The order of the levels of a one-electron model of Ca¹⁴⁺

In the continuum in three dimensions, H = −½∇² + V(r) in atomic units, with V(r) = −(15 + 5/(1 + 5.1(e^(1.4r) − 1)))/r. The parameters are round model values. A level's label starts with its number of radial nodes plus ℓ + 1. In what order do the bound levels come, as 6 spin-½ particles fill them, and how short a proof does each step have?

Bounds are rounded outwards (lower ones down, upper ones up), and each staircase's heights away from the curve that it bounds, sometimes with an extra margin. Gaps between levels come from the printed numbers.

At a fixed energy ε, w = √r times the radial function obeys w″ = Qw in the variable ln r, with Q = (ℓ + ½)² + 2r²(V − ε). By Sturm's theorem its zeros count the sector's levels below ε, and raising Q can only remove zeros. So a staircase above Q can prove that one level is below ε, and a staircase below Q that the next is above. The table lists consecutive levels from a validated integration, with the running number of states. It then gives the gap to the next level, between the middles of their intervals and relative to the lower one's binding energy, a separating ε, and the fewest steps found for the two staircases, with at most 60 each and round radii.

level | E between | states | gap | ε | steps
1s | −175.3 and −175.2 | 2 | 79% | −79 | 5 + 4
2s | −37.12 and −37.11 | 4 | 3.7% | – | none found
2p | −35.74 and −35.73 | 10 | 58% | −25 | 6 + 6
3s | −15.000 and −14.999 | 12 | 3.1% | – | none found
3p | −14.537 and −14.536 | 18 | 4.0% | – | none found
3d | −13.962 and −13.961 | 28 | 43% | −12 | 8 + 8
4s | −8.011 and −8.010 | 30 | 2.5% | – | none found
4p | −7.812 and −7.811 | 36 | 3.1% | – | none found
4d | −7.570 and −7.569 | 46 | – | – | –
In this model the 6 particles leave four places free in 2p.

On a step of height ±k², let a be k times its length in ln r. Then y = w′/w becomes k(y + k tanh a)/(k + y tanh a) for +k², and k(y − k tan a)/(k + y tan a) for −k². A finite first step starts w at y = k, and the last step adds a zero if it's entered with y < −k. A wall is an infinitely high step, which starts w at zero or ends the count. Each row gives the radius where a step ends, its height (proved in interval arithmetic), a, the new y and the zeros so far. The proof itself uses unrounded a and y.

For 1s < −79, Q = 0.25 − 30r + 158r² − 100r/(51e^(1.4r) − 41), and a staircase above Q must give at least one zero:
r | height | a | y | zeros
0.02 | 0.26 | – | 0.5099 | 0
0.044 | −0.46 | 0.5348 | 0.07484 | 0
0.165 | −1.09 | 1.380 | −3.887 | 0
0.34 | 7.49 | 1.979 | 3.414 | 1
∞ | wall | – | – | 1

For 2s > −79, Q = 0.25 − 30r + 158r² − 100r/(51e^(1.4r) − 41), and a staircase below Q must give at most one zero:
r | height | a | y | zeros
0.0051 | 0.05 | – | 0.2236 | 0
0.0205 | −0.48 | 0.9638 | −0.5285 | 0
0.255 | −1.74 | 3.325 | −0.8356 | 1
∞ | 2.07 | – | k ≈ 1.439 | 1

For 2p < −25, Q = 2.25 − 30r + 50r² − 100r/(51e^(1.4r) − 41), and a staircase above Q must give at least one zero:
r | height | a | y | zeros
0.093 | 2.26 | – | 1.503 | 0
0.175 | −0.65 | 0.5097 | 0.5155 | 0
0.43 | −2.19 | 1.330 | −2.281 | 0
0.58 | 0.89 | 0.2823 | −6.032 | 0
0.96 | 18.91 | 2.191 | 5.074 | 1
∞ | wall | – | – | 1

For 3s > −25, Q = 0.25 − 30r + 50r² − 100r/(51e^(1.4r) − 41), and a staircase below Q must give at most two zeros:
r | height | a | y | zeros
0.0043 | 0.08 | – | 0.2828 | 0
0.0145 | −0.31 | 0.6768 | −0.1168 | 0
0.035 | −1.02 | 0.8900 | −1.591 | 0
0.135 | −3.55 | 2.543 | −0.1948 | 1
0.69 | −5.07 | 3.673 | −1.601 | 2
∞ | 2.61 | – | k ≈ 1.616 | 2

For 3d < −12, Q = 6.25 − 30r + 24r² − 100r/(51e^(1.4r) − 41), and a staircase above Q must give at least one zero:
r | height | a | y | zeros
0.165 | 6.26 | – | 2.502 | 0
0.26 | 1.25 | 0.5084 | 1.477 | 0
0.35 | −0.73 | 0.2540 | 0.8664 | 0
0.45 | −2.13 | 0.3668 | 0.2489 | 0
0.78 | −3.21 | 0.9855 | −2.029 | 0
1 | −0.35 | 0.1470 | −4.300 | 0
1.45 | 12.8 | 1.329 | 26.73 | 1
∞ | wall | – | – | 1

For 4s > −12, Q = 0.25 − 30r + 24r² − 100r/(51e^(1.4r) − 41), and a staircase below Q must give at most three zeros:
r | height | a | y | zeros
0.0045 | 0.07 | – | 0.2646 | 0
0.0125 | −0.24 | 0.5005 | −0.002608 | 0
0.0245 | −0.68 | 0.5549 | −0.5148 | 0
0.047 | −1.46 | 0.7872 | −3.018 | 0
0.18 | −5.11 | 3.035 | −2.431 | 1
1.1 | −9.9 | 5.695 | −0.2207 | 3
1.4 | −4.27 | 0.4983 | −1.428 | 3
∞ | 4.85 | – | k ≈ 2.202 | 3